Certified correlations of the spin-½ Heisenberg polyacene strip

Each cell n ∈ ℤ has spins aₙ, bₙ, cₙ and dₙ of length ½ (ħ = 1), and

H = Σₙ [aₙ·cₙ + bₙ·dₙ + cₙ·aₙ₊₁ + dₙ·bₙ₊₁ − 1.5 aₙ·bₙ].

Bound the mean of O = aₙ·bₙ, averaged over n, in every ground state, and then other correlations.

Bounds are rounded outwards (lower ones down, upper ones up). Widths come from the printed bounds.

The spectrum of O runs from −0.75 to 0.25. A matrix-product state of bond dimension χ = 48 has energy at most U = −1.9795 per cell. A ground state of H is a trial state for H + tΣₙO, so if that operator's energy is at least L(t), then t⟨O⟩ ≥ L(t) − U.

For t = 2, that operator is the sum of the translates of

K = a₂·c₂ + b₂·d₂ + c₁·a₂ + d₁·b₂ + 0.5 a₂·b₂.

The sectors of K begin at −(5 + 2√33)/8 ≈ −2.0611 for total spin 0, −2.007 for 1, −0.741 for 2 and 1.125 for 3. So ⟨O⟩ ≥ (−2.062 + 1.9795)/2 ≥ −0.042.

Averaged over translations, any state's density matrix on the consecutive sites a₁, b₁, c₁, d₁, a₂, b₂, c₂, d₂, a₃, b₃, c₃ (written a₁…c₃) has equal marginals on its first and last seven spins. Minimizing the energy over all such matrices, at round values of t picked with hindsight from the optimization below, gives:

t | L(t) | ⟨O⟩
−10 | −4.368 | ≤ 0.239
−5 | −3.153 | ≤ 0.235
−2 | −2.454 | ≤ 0.238
0.5 | −1.958 | ≥ 0.043
1 | −1.895 | ≥ 0.084
2 | −1.903 | ≥ 0.038

With t optimized for each side, and shown rounded, the interval closes as follows. Each row rests on separate certificates, which are not printed. Widths are fractions of the operator's spectral range.

best cluster tried of each length, by L(0) | L(0) | best t (lower, upper) | ⟨O⟩ | width | time
c₁…d₂ | −2.162 | 1.5, −12 | −0.014 to 0.247 | 26% | 0.08 s
b₁…d₂ | −2.150 | 1.56, −11.5 | −0.014 to 0.246 | 26% | 0.1 s
a₁…d₂ | −2.148 | 1.57, −11.2 | −0.014 to 0.246 | 26% | 0.1 s
c₁…c₃ | −2.087 | 1.33, −5.4 | 0.031 to 0.239 | 21% | 0.3 s
c₁…d₃ | −2.041 | 1.076, −3.5 | 0.085 to 0.234 | 15% | 0.6 s
a₁…c₃ | −2.041 | 1.07, −3.5 | 0.085 to 0.234 | 15% | 2 s

Without any U, a₁…c₃ allows −0.75 to 0.25; with U = −1.37499 (χ = 1), −0.253 to 0.25; with U = −1.629 (χ = 2), −0.137 to 0.25; with U = −1.937 (χ = 4), 0.049 to 0.243; with U = −1.964 (χ = 8), 0.071 to 0.238.

The same method bounds other means. The last two columns, from the density matrix that gives L(0) and from the trial state, are uncertified.

operator | spectral range | proved on a₁…c₃ | width | at L(0) | trial state
aₙ·cₙ | 1 | −0.642 to −0.200 | 44% | −0.443 | −0.423
aₙ·bₙ | 1 | 0.085 to 0.234 | 15% | 0.179 | 0.191
bₙ·cₙ | 1 | −0.339 to −0.045 | 29% | −0.197 | −0.211
cₙ·dₙ | 1 | 0.048 to 0.234 | 19% | 0.172 | 0.186
bₙ·aₙ₊₁ | 1 | 0.029 to 0.226 | 20% | 0.157 | 0.155
dₙ·cₙ₊₁ | 1 | 0.016 to 0.227 | 21% | 0.159 | 0.157
aₙ·aₙ₊₁ | 1 | 0.128 to 0.249 | 12% | 0.210 | 0.189
cₙ·cₙ₊₁ | 1 | 0.122 to 0.249 | 13% | 0.212 | 0.189
bₙ·cₙ₊₁ | 1 | −0.306 to −0.006 | 30% | −0.162 | −0.137